XY star of six spins with a mode that stretches one bond

With Pauli matrices X, Y, Z, and no cut-off on the quanta, whose energy is the unit,
H = h + a†a + gV(a + a†), g = 1,
h = X₁X₂ + Y₁Y₂ + X₁X₃ + Y₁Y₃ + X₁X₄ + Y₁Y₄ + X₁X₅ + Y₁Y₅ + X₁X₆ + Y₁Y₆,
V = X₁X₂ + Y₁Y₂.
Enclose the lowest energy E.

Bounds, which may include a small safety margin, are rounded outwards (lower ones down, upper ones up). Gaps come from the printed numbers.

h has the lowest level −6.000. With |A|² = A†A, dropping |a + gV|² leaves h − V² ≥ −8.745, where
V² = 2 − 2Z₁Z₂.
The bound ignores the commutators
C = [h, V] = −2i(Z₁X₂Y₃ − Z₁Y₂X₃ + Z₁X₂Y₄ − Z₁Y₂X₄ + Z₁X₂Y₅ − Z₁Y₂X₅ + Z₁X₂Y₆ − Z₁Y₂X₆),
D = [V, C] = −4(X₁X₃ + Y₁Y₃ + X₁X₄ + Y₁Y₄ + X₁X₅ + Y₁Y₅ + X₁X₆ + Y₁Y₆),
C†C = 32 − 8(Z₂Z₃ + Z₂Z₄ + Z₂Z₅ + Z₂Z₆ − X₃X₄ − Y₃Y₄ − X₃X₅ − Y₃Y₅ − X₃X₆ − Y₃Y₆ − X₄X₅ − Y₄Y₅ − X₄X₆ − Y₄Y₆ − X₅X₆ − Y₅Y₆).

Eigenstates have ⟨[H, Va]⟩ = ⟨(C − V)a − gV²⟩ = 0. Adding cg times this and its adjoint turns the square into |a + g(1 − c)V − gcC|², and leaves h − g²[(1 + c²)V² − c(1 − c)D + c²C†C]. Its lowest level, a lower bound on E for any c, is at least −8.461 at c = 0.02, −8.356 at 0.03, −8.223 at 0.05, −8.334 at 0.1 and −9.083 at 0.15 (near the best of eleven values tried, 30 ms in all). For c = 0.05 the operator is
h − 1.0025V² + 0.0475D − 0.0025C†C = −2.085 + X₁X₂ + Y₁Y₂ + 2.005Z₁Z₂ + 0.81(X₁X₃ + Y₁Y₃ + X₁X₄ + Y₁Y₄ + X₁X₅ + Y₁Y₅ + X₁X₆ + Y₁Y₆) + 0.02(Z₂Z₃ + Z₂Z₄ + Z₂Z₅ + Z₂Z₆ − X₃X₄ − Y₃Y₄ − X₃X₅ − Y₃Y₅ − X₃X₆ − Y₃Y₆ − X₄X₅ − Y₄Y₅ − X₄X₆ − Y₄Y₆ − X₅X₆ − Y₅Y₆).

The adiabatic bound works with the coordinate q = (a + a†)/2 instead. The zero-point energy of an oscillator of frequency κ gives a†a ≥ (1 − κ²)q² − (1 − κ)/2, and what is left can be minimized at each q. The lowest level of h + 2qV is concave in q, so it lies above its chords, and its slope is at most 4 in size. At q = −2.4, −2, …, 2.4 it is at least −10.001, −8.745, −7.571, −6.496, −5.536, −5.104, −6.001, −7.02, −8.147, −9.364, −10.653, −12.001, −13.393. With κ = 0.1 the worst piece is −5.261 − 3.37q + 0.99q² − 0.45, at q ≈ 1.702, so E ≥ −8.579. A finer and wider grid gives −8.575 at κ = 0.1, and a coherent state at q = 1.7 gives E ≤ −8.094.

Ritz gives −6.888 with 1 quantum, −7.387 with 2, −7.886 with 4, −8.126 with 8 and −8.1390908 with 16. From below, E ≥ x if every 64×64 pivot Fₙ = h + n − x − (n + 1)g²VFₙ₊₁⁻¹V is positive, where a completed square shows Fₙ ≥ n/2 for large n. With that and Ritz at 33 quanta, E is in [−8.1390913, −8.1390912] (0.2 s). Relative to the shift from h's level (≈ 2.14) the gaps are 28% (square), 3.9% (commutator) and 20% (adiabatic).

uncertified means | h | V² | D | C†C
lowest level at c = 0 | −5.70 | 3.04 | 16.71 | 96.00
at c = 0.05 | −5.51 | 3.21 | 15.62 | 96.00
Ritz state, with ⟨a†a⟩ ≈ 2.7 | −5.34 | 3.29 | 14.79 | 96.00

As g varies, with the lower bounds on the left:
g | square | commutator (c) | adiabatic (κ) | E | coherent state
0.25 | −6.152 | −6.106 (0.1) | −6.336 (0.7) | [−6.098, −6.097] | −6.092
0.5 | −6.624 | −6.451 (0.1) | −6.782 (0.4) | [−6.418, −6.417] | −6.396
0.75 | −7.466 | −7.129 (0.05) | −7.462 (0.2) | [−7.048, −7.047] | −7.009
1 | −8.745 | −8.223 (0.05) | −8.575 (0.1) | [−8.140, −8.139] | −8.094
1.5 | −12.866 | −12.236 (0.05) | −12.657 (0.05) | [−12.184, −12.183] | −12.159
2 | −19.247 | −18.733 (0.03) | −19.199 (0) | [−18.708, −18.707] | −18.691